How much frustration a ferromagnet on a modulated checkerboard lattice survives, J = (−1, J₂, −0.5)

Spins 1/2 sit on an infinite checkerboard lattice with a periodic pattern of couplings. Its 2D cell has four sites (A1 to A4), and A3(1,0) is A3 shifted by (1,0) cells. Each cell's twelve bonds form three symmetry classes:
class 1, J₁ = −1: A1–A3(1,0), A1–A4, A2–A3, A2–A4(−1,0) (making squares)
class 2, J₂ > 0: A1–A3, A1–A4(0,1), A2–A3(0,−1), A2–A4 (making squares)
class 3, J₃ = −0.5: A1–A2, A1–A2(1,1), A3–A4, A3–A4(−1,1) (making chains)
H = Σ J Sᵢ·Sⱼ counts each bond once, with ħ = 1. Bound J₂*, the largest J₂ at which the fully polarized state is a ground state.

Bounds are rounded outwards (lower ones down, upper ones up), and a tiny safety margin can shift even round values. Gaps and percentages come from the printed bounds.

Let p₁, p₂, p₃ average the singlet projector Π = 1/4 − S·S by class. A cell's energy exceeds the polarized state's by 4p₁ − 4J₂p₂ + 2p₃. Three spins obey aΠ₁₂ + bΠ₂₃ ≥ Π₁₃/(1/a + 1/b) for a, b > 0, like conductances in series. The path A1–A4–A3 spans a class-2 bond. Sharing each ferromagnetic coupling among that path's symmetry copies gives 1 to its one class-1 bond and 1/2 to its one class-3 bond. So J₂* ≥ 1/(1 + 2) = 1/3.

To test magnons of long wavelength, tilt the spins by small angles proportional to u = 0, 0, 0, 0 on A1, A2, A3, A4, growing by 0 and 1 per cell along the axes. A bond's Π is then proportional to (Δu)², and by class Σ(Δu)² is 0, 2 × 1² = 2 and 2 × 1² = 2. So J₂* ≤ (0.5 × 2)/2 = 1/2 = 0.5.

Each of these optimized states lies below the polarized one for J₂ over its entry, by interval arithmetic.
state | J₂* ≤
two magnons over 3000 nearby relative positions, with Bloch phases (0°, 0°) per cell | 0.445
three magnons over 9000 nearby relative positions, with Bloch phases (180°, 180°) per cell | 0.434
four magnons over 12000 nearby relative positions, with Bloch phases (0°, 0°) per cell | 0.418
one 16-site cluster, repeated by (2,0) (0,2), with p₂ = 0.32 | 0.425
one 16-site cluster joined by three 4-site gates, repeated by (2,0) (1,−2), with p₂ = 0.33 | 0.423

Spread the coefficients of 4p₁ − 4J₂p₂ + 2p₃ over a cluster to make an operator W, perhaps with added terms whose weights cancel over equivalent places. If W ≥ 0, then summing its symmetry copies shows that no state lies below the polarized one, so J₂* ≥ J₂. Here are six of 50 clusters tried with tuned weights, each the best trade-off of bound and simplicity in its size range, except V, picked as a weaker contrast:
I, a tetrahedron with one of its twelve neighbours: A1, A2, A3, A4, A1(−1,0)
II, A1 with its six neighbours and one further site: A1, A4, A3(1,0), A2(1,0), A3, A4(0,1), A2, A2(1,1)
III, a class-3 bond with its eight neighbours: A1, A2, A3, A4, A3(0,−1), A4(0,1), A3(1,0), A4(−1,0), A1(−1,−1), A2(1,1)
IV, a class-1 square with its eight neighbours: A1, A4, A2(1,0), A3(1,0), A2, A3, A1(1,0), A1(0,−1), A4(1,0), A4(0,1), A2(1,1), A3(1,−1)
V, a class-2 square with its eight neighbours: A1, A3, A2(0,1), A4(0,1), A2, A4, A1(−1,0), A1(0,1), A3(1,0), A3(0,1), A2(1,1), A4(−1,1)
VI, A1 with its six neighbours and seven further sites: A1, A4, A3(1,0), A2(1,0), A3, A4(0,1), A2, A2(1,1), A1(1,0), A1(0,−1), A4(1,0), A3(1,−1), A1(−1,0), A1(0,1)
The table has the best J₂ at which a search by Newton's method certified each, to 0.001, with the number of free weights in brackets.
cluster | sites | equal weights | tuned weights | added pair terms | added four-site terms | gap relative to 0.418 | seconds
I | 5 | 0.313 | 0.338 (4) | none free | none free | 19% | 0.2
II | 8 | 0.345 | 0.374 (4) | 0.381 (7) | 0.385 (25) | 7.9% | 0.7
III | 10 | 0.366 | 0.382 (7) | 0.384 (10) | 0.387 (58) | 7.4% | 7
IV | 12 | 0.385 | 0.390 (1) | none free | not run | 6.7% | 1
V | 12 | 0.375 | 0.381 (1) | none free | not run | 8.9% | 1
VI | 14 | 0.370 | 0.393 (10) | 0.394 (31) | not run | 5.7% | 35

At J₂ = 0.39, number the sites of IV from 1 to 12 and share out these weights evenly:
Π, class 1, total 4: 3.3 over 1–2, 1–4, 2–3, 3–4; 0.7 over 5–6, 7–9, 8–12, 10–11
Π, class 2, total −1.56: −1.56 over 1–6, 1–10, 2–5, 2–8, 3–9, 3–12, 4–7, 4–11
Π, class 3, total 2: 2 over 1–5, 1–11, 2–6, 2–12, 3–7, 3–8, 4–9, 4–10
Interval Cholesky factorization proves W ≥ 0.0018 outside the polarized multiplet, where it vanishes, so J₂* ≥ 0.39.

The best lower bound is the table's entry for VI with added pair terms, whose certificate isn't printed. So 0.394 ≤ J₂* ≤ 0.418. Cluster VI closes 72% of the distance from 1/3 to 0.418. The softest single magnon found would put the threshold at 0.500, which the state of four magnons proves too high by at least 0.082.